Seven quantum particles joined as a network of 9 bonds: bounds from springs

Seven distinguishable particles of mass 1 move in the three-dimensional continuum at zero total momentum. They are bonded along 12, 13, 14, 15, 16, 17, 23, 24, 34, and H = Σpᵢ²/2mᵢ + Σ_bonds v(r), with ħ = 1. Bound the ground-state energy E for v = −1/√r and v = r⁴.

Bounds are rounded outwards (lower ones down, upper ones up), and the constants in their formulas in the safe direction; error margins can move even an exact value by one in its last digit. Percentages come from the printed numbers.

If the kinetic energy is at least Σap², with each p conjugate to its bond, then E is at least the sum of the lowest levels e(a) of ap² + v. The naive split divides each particle's 1/2m equally among its bonds. Any springs kr²/2 on the bonds give a split that wastes nothing: if their ground state has ⟨r²⟩ = (3/2)D on a bond, then a = kD²/2 and p = Σₗ⟨rₗ·r⟩pₗ/⟨r²⟩ (optimized Hall–Post). In the tables D, a and e are rounded down in turn, and sums count each bond of a row. For k = 1 the normal modes' z = ω² solve (z − 1)³(z − 4)²(z − 7) = 0, and are 1, 1, 1, 4, 4, 7, so Σω = ΣD ≈ 9.646.
bonds | naive a | D | a
12, 13, 14 | 1/12 + 1/6 = 1/4 | 0.94095 | 0.44269
15, 16, 17 | 1/12 + 1/2 = 7/12 | 1.27429 | 0.81190
23, 24, 34 | 1/6 + 1/6 = 1/3 | 0.99999 | 0.49999

For v = −1/√r, scaling gives e(a) ≥ −0.438042/a^(1/3). The best springs obey k ∝ 1/D^(5/4), solved by iteration (0.06 s) and rounded.
bond | naive e | e at k = 1 | tuned k | D | a | e
12 (×3) | −0.6954 | −0.5748 | 1 | 0.9711 | 0.4715 | −0.5629
15 (×3) | −0.5243 | −0.4696 | 0.44 | 1.8796 | 0.7772 | −0.4765
23 (×3) | −0.6318 | −0.5520 | 0.94 | 1.0232 | 0.4920 | −0.5549
Summing over bonds gives E ≥ −5.5545 (naive), −4.7892 (k = 1) and −4.7829 (tuned k). Parabolas α + 0.0446 kr²/2 that touch v lie above it, so envelope theory gives Σα + (3/2)Σω ≤ −6.5592 + 12.4205 × √0.0446, and E ≤ −3.9361. A Gaussian with variances sD has ⟨H⟩ ≤ 3.1052/s − 7.3679/s^(1/4), so E ≤ −4.6430 at s = 2.01. Write it as exp(−ρ²/4s). Any function of this hyperradius ρ sees at most −0.69005∇² − 14.907/√ρ in 18 dimensions, the operator that reproduces those terms, so E ≤ −4.6682.
Thus −4.7829 ≤ E ≤ −4.6682. Relative to the best upper bound, the three splits fall short by 19%, 2.6% and 2.5%, and the envelope misses by 16%. Tuning the springs closes 5% of the gap left at k = 1.

For v = r⁴, scaling gives e(a) ≥ 3.79967 a^(2/3). The best springs obey k ∝ D, solved by iteration (0.06 s) and rounded.
bond | naive e | e at k = 1 | tuned k | D | a | e
12 (×3) | 1.507 | 2.2070 | 0.81 | 1.03140 | 0.43083 | 2.1674
15 (×3) | 2.652 | 3.3068 | 1 | 1.28063 | 0.82000 | 3.3288
23 (×3) | 1.826 | 2.3936 | 0.85 | 1.09108 | 0.50594 | 2.4125
Summing over bonds gives E ≥ 17.955 (naive), 23.7222 (k = 1) and 23.7261 (tuned k). Parabolas α + 3.89 kr²/2 that touch v lie below it, so envelope theory gives Σα + (3/2)Σω ≥ −6.749 + 13.695 × √3.89, and E ≥ 20.261. A Gaussian with variances sD has ⟨H⟩ ≤ 3.4240/s + 175.25 s², so E ≤ 24.026 at s = 0.214. Functions of its hyperradius see at most −0.76089∇² + 0.48681 ρ⁴ in 18 dimensions, so E ≤ 23.947.
Thus 23.7261 ≤ E ≤ 23.947. Relative to the best upper bound, the three splits fall short by 25%, 0.94% and 0.92%, and the envelope misses by 15%. Tuning the springs closes 2% of the gap left at k = 1.